The binding threshold of a well with an algebraic tail in three dimensions

(a) A particle in three dimensions has H = −∇² + V with V = gP and P = 1/(1 + r²)² − 2/(1 + r²)⁴ (ħ²/2m = 1). Enclose the coupling g* > 0 above which it has a negative level.
(b) As in (a), with P = 1/(1 + r²)² − (5/2)/(1 + r²)⁴.
(c) As in (a), with P = 1/(1 + r²)² − 5/(1 + r²)⁴.

Bounds are rounded outwards (lower ones down, upper ones up). Gaps and percentages come from the rounded numbers as printed.

(a) A lowest bound state would be nodeless, and so lie among radial states. Here ∇²ψ = ψ″ + 2ψ′/r, with weight r². Put y = 1/(1 + r²) ∈ (0, 1], so that y′ = −2ry², r² = 1/y − 1 and P = y² − 2y⁴. For real W(r), integrating ‖ψ′ + Wψ‖² by parts gives H = A†A + U, with A = d/dr + W and U = V + div W − W², where div W = W′ + 2W/r. As A†A ≥ 0, H ≥ inf U, and a number lies under U if the difference can be written with no negative term. If U ≥ 0 at some g, nothing binds there or at any smaller g.

At g = 26, W = r(y + 31y²/4) has
  div W = y − 23y²/4 + 31y³ and W² = y + 29y²/2 + 713y³/16 − 961y⁴/16
  U = 23y²/4 − 217y³/16 + 129y⁴/16 = (129/16)y²(y − 217/258)² + 383y²/8256 ≥ 0
so g* ≥ 26.

Take ψ = φ = y⁴. Averaging over the normalized φ², ⟨yⁿ⁺¹⟩/⟨yⁿ⟩ = (2n + 13)/(2(n + 8)), so ⟨y⟩ = 13/16, ⟨y²⟩ = 65/96 and ⟨y⁴⟩ = 4199/8448. Then
  kinetic = ⟨64y − 64y²⟩ = 52 − 130/3 = 26/3
  potential/g = ⟨y² − 2y⁴⟩ = 65/96 − 4199/4224 = −1339/4224
so it binds once g > (26/3)/(1339/4224) = 2816/103, and g* ≤ 2816/103 < 27.34.

So 26.00 ≤ g* ≤ 27.34, a gap of 5.1% of g* itself. Numerically (uncertified) g* ≈ 26.489. On the same scale the lower bound misses it by 1.8%, and the upper by 3.2%.

(b) Put y = 1/(1 + r²) ∈ (0, 1], so that y′ = −2ry², r² = 1/y − 1 and P = y² − 5y⁴/2.

At g = 13, W = r(3y/4 + 23y²/4) has
  div W = 3y/4 − 17y²/4 + 23y³ and W² = 9y/16 + 129y²/16 + 391y³/16 − 529y⁴/16
  U = 3y/16 + 11y²/16 − 23y³/16 + 9y⁴/16 = y(1 − y)[y(7/8 − 9y/16) + 3/16] ≥ 0
so g* ≥ 13.

Take ψ = φ = y³. Averaging over the normalized φ², ⟨yⁿ⁺¹⟩/⟨yⁿ⟩ = (2n + 9)/(2(n + 6)), so ⟨y⟩ = 3/4, ⟨y²⟩ = 33/56 and ⟨y⁴⟩ = 715/1792. Then
  kinetic = ⟨36y − 36y²⟩ = 27 − 297/14 = 81/14
  potential/g = ⟨y² − 5y⁴/2⟩ = 33/56 − 3575/3584 = −209/512
so it binds once g > (81/14)/(209/512) = 20736/1463, and g* ≤ 20736/1463 < 14.18.

So 13.00 ≤ g* ≤ 14.18, a gap of 8.8% of g* itself. Numerically (uncertified) g* ≈ 13.381. On the same scale the lower bound misses it by 2.8%, and the upper by 6.0%.

(c) Put y = 1/(1 + r²) ∈ (0, 1], so that y′ = −2ry², r² = 1/y − 1 and P = y² − 5y⁴.

At g = 8/3, W = r(y/2 + 49y²/16) has
  div W = y/2 − 33y²/16 + 49y³/4 and W² = y/4 + 45y²/16 + 1617y³/256 − 2401y⁴/256
  U = y/4 − 53y²/24 + 1519y³/256 − 3037y⁴/768 = y(y − 1/4)²(6077/1536 − 3037y/768) + 67y/24576 + 209y²/12288 ≥ 0
so g* ≥ 8/3.

Take ψ = (1 + 2y)φ with φ = y. Averaging over the normalized φ², ⟨yⁿ⁺¹⟩/⟨yⁿ⟩ = (2n + 1)/(2(n + 2)), so ⟨y⟩ = 1/4, ⟨y²⟩ = 1/8, ⟨y³⟩ = 5/64, ⟨y⁴⟩ = 7/128, ⟨y⁵⟩ = 21/512 and ⟨y⁶⟩ = 33/1024. Then
  kinetic = ⟨4y + 28y² + 32y³ − 64y⁴⟩ = 1 + 7/2 + 5/2 − 7/2 = 7/2
  potential/g = ⟨y² + 4y³ − y⁴ − 20y⁵ − 20y⁶⟩ = 1/8 + 5/16 − 7/128 − 105/128 − 165/256 = −277/256
so it binds once g > (7/2)/(277/256) = 896/277, and g* ≤ 896/277 < 3.24.

So 2.66 ≤ g* ≤ 3.24, a gap of 19% of g* itself. Numerically (uncertified) g* ≈ 3.021. On the same scale the lower bound misses it by 12%, and the upper by 7.2%.